Testing a local energy with a kink for a quadratic-plus-quartic potential on the line

(a) A particle on the line has H = −d²/dx² + V with V = x⁴/2 − x² (ħ²/2m = 1). E₀ is its lowest energy. It is claimed that ξ = exp(|x|/4 − x²/4) has Hξ/ξ ≥ C = −3/40 for x ≠ 0, and hence that E₀ ≥ C. Check the argument and its conclusion.
(b) As in (a), with ξ = exp(|x|/2 − 3x²/8) and C = 33/200.

Bounds are rounded outwards (lower ones down, upper ones up). Gaps and percentages come from the rounded numbers as printed.

(a) The ground state has no node, so work among even states. By symmetry all formulas are written for x > 0.

With W = −ξ′/ξ = x/2 − 1/4 and U = V + W′ − W²,
  W′ = 1/2 and W² = x²/4 − x/4 + 1/16
  U = x⁴/2 − 5x²/4 + x/4 + 7/16
  U + 3/40 = x⁴/2 − 5x²/4 + x/4 + 41/80 = (x − 13/12)²(x²/2 + 13x/12 + 1/96) + (1/2)(x − 1)² + x/864 + 19/69120 ≥ 0
so the premise is right. But W jumps from 1/4 to −1/4 at the origin, which adds −(1/2)δ(x) to U. The argument proves only H + (1/2)δ(x) ≥ −3/40.

For real W(x), integrating ‖ψ′ + Wψ‖² by parts gives H = A†A + U, with A = d/dx + W and U = V + W′ − W² (W(0) = 0 leaves no boundary term). As A†A ≥ 0, E₀ ≥ inf U, and a number lies under U if the difference can be written with no negative term. With W = ax², U = (1/2 − a²)x⁴ − x² + 2ax, and inf U is largest near a = 0.640. For W = x²/2,
  W′ = x and W² = x⁴/4
  U = x⁴/4 − x² + x
  U = x(x − 1)²(x/4 + 7/16) + (1/16)x(x − 3)² ≥ 0
so E₀ ≥ 0. That exceeds C, so the conclusion happens to be true.

Upper bound. The mean energy of any trial state is at least E₀. The state ψ = e^(−ax²/2) has ⟨xⁿ⁺²⟩/⟨xⁿ⟩ = (n + 1)/(2a), and kinetic energy a/2. So ⟨H⟩ = a/2 + 3/(8a²) − 1/(2a), which has a minimum near a = 0.861, and a = 1 gives E₀ ≤ 1/2 + 3/8 − 1/2 = 3/8 = 0.375.

A more flexible state does better. Take ψ = (1 + 3x²/4)φ with φ = e^(−3x²/4), so that ψ′/φ = −9x³/8. Averaging over the normalized φ², ⟨xⁿ⁺²⟩/⟨xⁿ⟩ = (n + 1)/3, so ⟨x²⟩ = 1/3, ⟨x⁴⟩ = 1/3, ⟨x⁶⟩ = 5/9 and ⟨x⁸⟩ = 35/27. Then
  norm = ⟨9x⁴/16 + 3x²/2 + 1⟩ = 3/16 + 1/2 + 1 = 27/16
  kinetic = ⟨81x⁶/64⟩ = 45/64
  potential = ⟨9x⁸/32 + 3x⁶/16 − x⁴ − x²⟩ = 35/96 + 5/48 − 1/3 − 1/3 = −19/96
and E₀ ≤ (45/64 − 19/96)/(27/16) = 97/324 < 0.2994.

So 0.0000 ≤ E₀ ≤ 0.2994, a gap of 38% of the zero-point energy (0.794). Numerically (uncertified) E₀ ≈ 0.29447. On the same scale the lower bound misses it by 37%, and the upper bounds 0.3750 and 0.2994 by 10% and 0.62%. C = −0.075 lies below the numerical E₀ by 47% of that scale.

(b) With W = −ξ′/ξ = 3x/4 − 1/2 and U = V + W′ − W²,
  W′ = 3/4 and W² = 9x²/16 − 3x/4 + 1/4
  U = x⁴/2 − 25x²/16 + 3x/4 + 1/2
  U − 33/200 = x⁴/2 − 25x²/16 + 3x/4 + 67/200 = (x − 11/10)²(x²/2 + 11x/10 + 263/1900) + (867/7600)(x − 103/85)² ≥ 0
so the premise is right. But W jumps from 1/2 to −1/2 at the origin, which adds −δ(x) to U. The argument proves only H + δ(x) ≥ 33/200.

Let E₁ be the next level in this sector. The harmonic potential V₀ = x² has levels eₙ = 4n + 1. Since
  V − V₀ + 2 = x⁴/2 − 2x² + 2 = (1/2)(x² − 2)² ≥ 0
min–max gives E₁ ≥ 5 − 2 = 3. If E₁ ≥ ρ, then (H − E₀)(H − ρ) ≥ 0, so a state of mean energy η < ρ and variance σ² gives Temple's bounds η − σ²/(ρ − η) ≤ E₀ ≤ η.

For ψ = φ = e^(−x²/2), (H − 1)ψ = (x⁴/2 − 2x²)φ. Averaging over the normalized φ², ⟨xⁿ⁺²⟩/⟨xⁿ⟩ = (n + 1)/2, so ⟨x²⟩ = 1/2, ⟨x⁴⟩ = 3/4, ⟨x⁶⟩ = 15/8 and ⟨x⁸⟩ = 105/16. Then
  (ψ, (H − 1)ψ) = ⟨x⁴/2 − 2x²⟩ = 3/8 − 1 = −5/8
  ‖(H − 1)ψ‖² = ⟨x⁸/4 − 2x⁶ + 4x⁴⟩ = 105/64 − 15/4 + 3 = 57/64
so η = 1 − 5/8 = 3/8 and σ² = 57/64 − (5/8)² = 1/2. Thus E₀ ≥ 3/8 − (1/2)/(3 − 3/8) = 31/168 > 0.184. That exceeds C, so the conclusion happens to be true.

So 0.184 ≤ E₀ ≤ 0.375, a gap of 24% of the zero-point energy (0.795). Numerically (uncertified) E₀ ≈ 0.2945. On the same scale the lower bound misses it by 14%, and the upper by 10%. C = 0.165 lies below the numerical E₀ by 16% of that scale.